Spectral gap of wires joined as a complete bipartite graph K₃,₃

The wires are AD, AE, BD, BE, CD, CE of length 2; AF, BF, CF of length 3. The Hamiltonian is −d²/dx², with ψ continuous and outgoing slopes that add up to zero at each vertex, so λ₁ = 0. Bound the gap λ₂. Then enclose the next levels.

Bounds are rounded outwards (lower ones down, upper ones up). Percentages and ratios come from the printed bounds.

No single cut disconnects the graph, so rearrangement compares it with a ring of the same length 21: λ₂ ≥ 4π²/441 ≥ 0.0895.

From above, take ψ linear on each wire, with A = −1, B = −1, C = −1, D = −3, E = −3, F = 7.

wire | ℓ | ∫ψ′² | ∫ψ | ∫ψ²
AD | 2 | 2 | −4 | 26/3
AE | 2 | 2 | −4 | 26/3
AF | 3 | 64/3 | 9 | 43
BD | 2 | 2 | −4 | 26/3
BE | 2 | 2 | −4 | 26/3
BF | 3 | 64/3 | 9 | 43
CD | 2 | 2 | −4 | 26/3
CE | 2 | 2 | −4 | 26/3
CF | 3 | 64/3 | 9 | 43
all | 21 | 76 | 3 | 181

With its mean removed, λ₂ ≤ 76/(181 − 3²/21) = 133/316 ≤ 0.4209.

On all such functions, ∫ψ′² − 0.42∫ψ² has the diagonal (0.3533, 0.3533, 0.3533, 0.66, 0.66, −0.26) and the off-diagonals −0.64 for ℓ = 2 and −0.5433 for ℓ = 3. Of its pivots 0.353, 0.353, 0.353, −2.82, 1.47, 0.0028, one is negative, so these functions' gap exceeds 0.42. The rest of a general ψ vanishes at the vertices, adds its energy without a cross term, and costs at least π²/9. By Cauchy–Schwarz, 1/λ₂ ≤ 1/0.42 + 9/π², so λ₂ ≥ 0.3036. Dividing the wires into equal elements, the same two arguments give:

length | nodes | lower | upper | width/upper | time
1 | 18 | 0.346 | 0.360 | 3.9% | 2 ms
1/2 | 39 | 0.3486 | 0.3518 | 0.91% | 2 ms
1/4 | 81 | 0.34909 | 0.34987 | 0.22% | 5 ms
1/8 | 165 | 0.34919 | 0.34940 | 0.060% | 10 ms

On a wire of length ℓ, a solution of energy k² is fixed by its end values, which allows an exact count. The number of levels below k² is Σ⌊kℓ/π⌋ plus the number of negative Gaussian pivots of the vertex matrix with diagonal Σ cot kℓ and off-diagonals −1/sin kℓ.

Here every kℓ is below π, so only the pivots count.

k | pivots, A to F | count
0.59095 | 0.615, 0.615, 0.615, −4.47, 2.80, 9.7×10⁻⁵ | 1
0.59096 | 0.615, 0.615, 0.615, −4.47, 2.80, −2.7×10⁻⁵ | 2

The count alone gives 0.349221 ≤ λ₂ ≤ 0.349234, and its lower bound is 3.9 times the first one.

The same count encloses the next levels, here beside Friedlander's lower bound (nπ/42)² and the levels ((n − 1)π/21)² of an interval, which are no bound in general.

n | Friedlander | interval | lower | upper
3 | 0.0503 | 0.0895 | 0.4489 | 0.4490
4 | 0.0895 | 0.201 | 0.4489 | 0.4490
5 | 0.139 | 0.358 | 0.6168 | 0.6169
6 | 0.201 | 0.560 | 1.424 | 1.425
7 | 0.274 | 0.806 | 1.424 | 1.425
8 | 0.358 | 1.10 | 1.748 | 1.750
9 | 0.453 | 1.43 | 2.467 | 2.468
10 | 0.559 | 1.81 | 2.467 | 2.468
11 | 0.676 | 2.24 | 3.309 | 3.310
12 | 0.805 | 2.71 | 3.794 | 3.795